Temple and Schur bounds for Cu₄ as a centred triangle

All 4 sites are Cu²⁺ (s = 1/2). H = Σ J Sᵢ·Sⱼ over 6 bonds (model values, cm⁻¹):
J = 24 on 1–3
J = 20 on 1–4
J = −20 on 2–3, 2–4, 3–4
J = 15 on 1–2
Bound E(S), the lowest energy of total spin S, and find the ground state's spin.

Bounds are rounded outwards (lower ones down, upper ones up), and the squared elements w and the terms of Schur's sum are rounded up. Errors and differences come from the printed numbers.

With S(…) summing spins, H is H₀ = −20 S₂·S₄ − 20 S(2,4)·S₃ + 20 S₁·S(2,3,4) plus V = −5 S₁·S₂ + 4 S₁·S₃. If S(2,4) and S(2,3,4) have spins a and b, H₀ has Kambe's levels ε = −20 b(b+1) + 10 S(S+1) + 15. Piece by piece,
  −5 S₁·S₂ ≥ −5×(1/2)×(1/2) = −1.25
  4 S₁·S₃ ≥ −4×(1/2)×(1/2 + 1) = −3
So V ≥ −1.25 − 3 = −4.25.

By Weyl, a sector's nth level is at least its nth ε − 4.25; ρ is this bound for n = 2. Its first Kambe state has ⟨H⟩ = η ≥ E, where each bond of V adds J × projection factors × the dot product of the groups it joins. V's squared elements w to other states follow from 6j symbols, and only nonzero ones are listed. Temple gives E ≥ η − Σw/(ρ − η) if η < ρ. The Schur complement gives E ≥ L if L < ρ and Σ w/(ε − 4.25 − L) ≤ η − L.

S = 1, 3 multiplets: (a, b) = (1, 3/2) at ε = −40, (0, 1/2) at 20, (1, 1/2) at 20.
  η = −40 − 5×(1/3)×(−5/4) + 4×(1/3)×(−5/4) = −475/12, between −39.5834 and −39.5833, and ρ = 15.75.
  To (0, 1/2) at 20: w = 5²×1/6 < 4.167
  To (1, 1/2) at 20: w = (−5 − 2×4)²×1/18 < 9.389
  Temple: E ≥ −39.5834 − 13.556/55.3333 ≥ −39.829.
  Schur: L = −39.828 works, as 4.167/55.578 + 9.389/55.578 ≤ 0.075 + 0.169 = 0.244 ≤ 0.2446.

S = 0, 2 multiplets: (a, b) = (0, 1/2) at ε = 0, (1, 1/2) at 0.
  η = 0 + 0 + 4×(−3/4) = −3. The lowest ε is degenerate, so Weyl's E ≥ −4.25 stands.

S = 2, 1 multiplet: (a, b) = (1, 3/2) at ε = 0.
  η = 0 − 5×(1/3)×(3/4) + 4×(1/3)×(3/4) = −0.25, which is E.

Diagonalization certifies −39.8095 ≤ E(1) ≤ −39.8094. Errors from that upper end, relative to η − E ≈ −39.5833 + 39.8094 = 0.2261, with Schur and Ritz keeping the lowest Kambe states exactly:
  Weyl: ≥ −44.25 (1964%)
  Temple: ≥ −39.829 (8.7%)
  1 state: ≥ −39.828 (8.2%), ≤ −39.5833 (100%)

So S = 1 is lowest, by between −4.25 + 39.8094 = 35.5594 and −3 + 39.8095 = 36.8095 cm⁻¹.